Handy–Bessis bounds for the potential 0.5/r⁶ + 1/r⁴ − 2/r − 4r + r² + 2r³ (two dimensions, ℓ = 2)

A particle in two dimensions has H = ½p² + V(r), with V = 0.5/r⁶ + 1/r⁴ − 2/r − 4r + r² + 2r³ and ħ = m = 1. Its angular momentum is ℓ = 2. Bound the lowest level of this sector, E₀.

Bounds, including derived ones, are rounded outwards (lower ones down, upper ones up). Widths and widening factors come from the printed numbers.

The reduced radial function u obeys −0.5u″ + Uu = Eu, with U = 0.5r⁻⁶ + r⁻⁴ + 1.875r⁻² − 2r⁻¹ − 4r + r² + 2r³, and vanishes at the origin faster than any power. The lowest state has no node, so μₜ = ∫rᵗu dr are the moments of a positive measure. For a test function h, (H − E)h = R with
  R = −0.5h″ + (2r³ + r² − 4r − 2r⁻¹ + 1.875r⁻² + r⁻⁴ + 0.5r⁻⁶ − E)h.
At E = E₀, ∫Ru dr = 0. Taking h = rᵗ for any integer t gives
  2μₜ₊₃ + μₜ₊₂ − 4μₜ₊₁ − Eμₜ − 2μₜ₋₁ − 0.125(2t + 3)(2t − 5)μₜ₋₂ + μₜ₋₄ + 0.5μₜ₋₆ = 0
With μ₀ = 1, in terms of E, μ₁, μ₋₁, μ₂, μ₋₂, μ₃, μ₋₃, μ₄ and μ₋₄,
  μ₋₆ = 2E + 8μ₁ + 4μ₋₁ − 2μ₂ − 3.75μ₋₂ − 4μ₃ − 2μ₋₄
  μ₋₇ = −2μ₁ − 4Eμ₁ + 7.5μ₋₁ + 2Eμ₋₁ − 20μ₂ + 4μ₋₂ + 4μ₃ + 2.25μ₋₃ + 8μ₄
  μ₋₅ = 4 + 2Eμ₁ − 3.75μ₋₁ + 8μ₂ − 2μ₃ − 2μ₋₃ − 4μ₄
  μ₋₈ = −2 − 4E − 20μ₁ + 4μ₂ + 7.5μ₋₂ + 2Eμ₋₂ + 8μ₃ + 4μ₋₃ + 6.25μ₋₄

Their Hankel matrix must be positive, also when weighted by r. Where that fails, some h has R > 0, which the integral above forbids at E₀. At E = 2,
  h = r³ − 4r² + 2r + 7.48 − 7.4r⁻¹ + 2r⁻²
  h″ = 6r − 8 − 14.8r⁻³ + 12r⁻⁴
  R = 2r⁶ − 7r⁵ − 4r⁴ + 30.96r³ − 9.32r² − 30.445r + 9.14 − 3.41r⁻¹ + 20.825r⁻² − 7.975r⁻³ + 3.23r⁻⁴ − 6.4r⁻⁵ + 5.74r⁻⁶ − 3.7r⁻⁷ + r⁻⁸
R is positive for r > 0, with minimum 0.047 at r ≈ 1.18. As h > 0 too, the local energy E + R/h exceeds E, and E₀ > 2 (Barta).
At E = 6,
  h = r⁴ − 9r³ + 30.3r² − 46.6r + 32.44 − 8.94r⁻¹ + 0.3r⁻³
  h″ = 12r² − 54r + 60.6 − 17.88r⁻³ + 3.6r⁻⁵
  R = 2r⁷ − 17r⁶ + 47.6r⁵ − 32.9r⁴ − 50.92r³ + 33.035r² + 90.425r − 37.5675 − 107.315r⁻¹ + 108.305r⁻² − 60.7225r⁻³ + 46.99r⁻⁴ − 33.4775r⁻⁵ + 16.22r⁻⁶ − 4.17r⁻⁷ + 0.15r⁻⁹
R is positive for r > 0, with minimum 0.041 at r ≈ 0.830. Here h changes sign at r ≈ 0.648 and 1.99. Kept only where h < 0, so that hR < 0, the test function is a trial state of energy below E, so E₀ < 6.
The table has the best bounds found as more moments are used, each with an exactly checked h. Diagonalization guides the search for E. The interval's width is relative to the first excitation energy in this sector, E₁ − E₀ ≈ 7.04.

moments | matrix size | E₀ | width | seconds
r⁻⁶ to r⁴ | 6 | ≥ 0.1 | — | 0.02
r⁻⁷ to r⁵ | 7 | ≥ 0.1 | — | 0.03
r⁻⁸ to r⁶ | 8 | ≥ 2.6 | — | 0.05
r⁻⁹ to r⁷ | 9 | [2.9, 5.3] | 0.34 | 0.06
r⁻¹¹ to r⁹ | 11 | [3.65, 4.05] | 0.057 | 0.1
r⁻¹³ to r¹¹ | 13 | [3.714, 3.749] | 0.0050 | 0.1
r⁻¹⁵ to r¹³ | 15 | [3.7303, 3.7353] | 7.1×10⁻⁴ | 0.2
r⁻¹⁷ to r¹⁵ | 17 | [3.73412, 3.73471] | 8.4×10⁻⁵ | 0.3
r⁻²¹ to r¹⁹ | 21 | [3.734279, 3.7342867] | 1.1×10⁻⁶ | 0.6

With moments from r⁻¹¹ to r⁹: leaving out the matrix weighted by r widens the interval to [3.0, 4.13], by a factor of 2.8.

Let E* be the lowest level for ℓ = 3. With test functions h,
  R = −0.5h″ + (2r³ + r² − 4r − 2r⁻¹ + 4.375r⁻² + r⁻⁴ + 0.5r⁻⁶ − E)h
  2μₜ₊₃ + μₜ₊₂ − 4μₜ₊₁ − Eμₜ − 2μₜ₋₁ − 0.125(2t + 5)(2t − 7)μₜ₋₂ + μₜ₋₄ + 0.5μₜ₋₆ = 0
  μ₋₆ = 2E + 8μ₁ + 4μ₋₁ − 2μ₂ − 8.75μ₋₂ − 4μ₃ − 2μ₋₄
  μ₋₇ = −2μ₁ − 4Eμ₁ + 17.5μ₋₁ + 2Eμ₋₁ − 20μ₂ + 4μ₋₂ + 4μ₃ − 2.75μ₋₃ + 8μ₄
  μ₋₅ = 4 + 2Eμ₁ − 8.75μ₋₁ + 8μ₂ − 2μ₃ − 2μ₋₃ − 4μ₄
At E = 4,
  h = r³ − 5r² + 7.5r − 2.43 − 1.1r⁻¹ + 0.6r⁻²
  h″ = 6r − 10 − 2.2r⁻³ + 3.6r⁻⁴
  R = 2r⁶ − 9r⁵ + 6r⁴ + 18.64r³ − 16.63r² − 8.805r − 17.155 + 40.6725r⁻¹ − 15.83125r⁻² + 3.0875r⁻³ − 4.105r⁻⁴ + 2.65r⁻⁵ − 0.615r⁻⁶ − 0.55r⁻⁷ + 0.3r⁻⁸
R is positive for r > 0, with minimum 0.020 at r ≈ 1.25. Also h > 0, so E* > 4.
At E = 8,
  h = r⁴ − 9r³ + 31r² − 50.6r + 39.936 − 14.57r⁻¹ + 1.8r⁻² + 0.1r⁻³
  h″ = 12r² − 54r + 62 − 29.14r⁻³ + 10.8r⁻⁴ + 1.2r⁻⁵
  R = 2r⁷ − 17r⁶ + 49r⁵ − 42.2r⁴ − 24.728r³ − 18.429r² + 159.711r − 52.383 − 200.787r⁻¹ + 220.56r⁻² − 108.67375r⁻³ + 57.711r⁻⁴ − 40.0325r⁻⁵ + 21.768r⁻⁶ − 7.185r⁻⁷ + 0.9r⁻⁸ + 0.05r⁻⁹
R is positive for r > 0, with minimum 0.018 at r ≈ 0.888. Here h changes sign at r ≈ 0.709 and 2.18, so E* < 8.
Moments from r⁻²¹ to r¹⁹ put E* in [5.569738, 5.5697503], and E* − E₀ in [1.8354513, 1.8354713].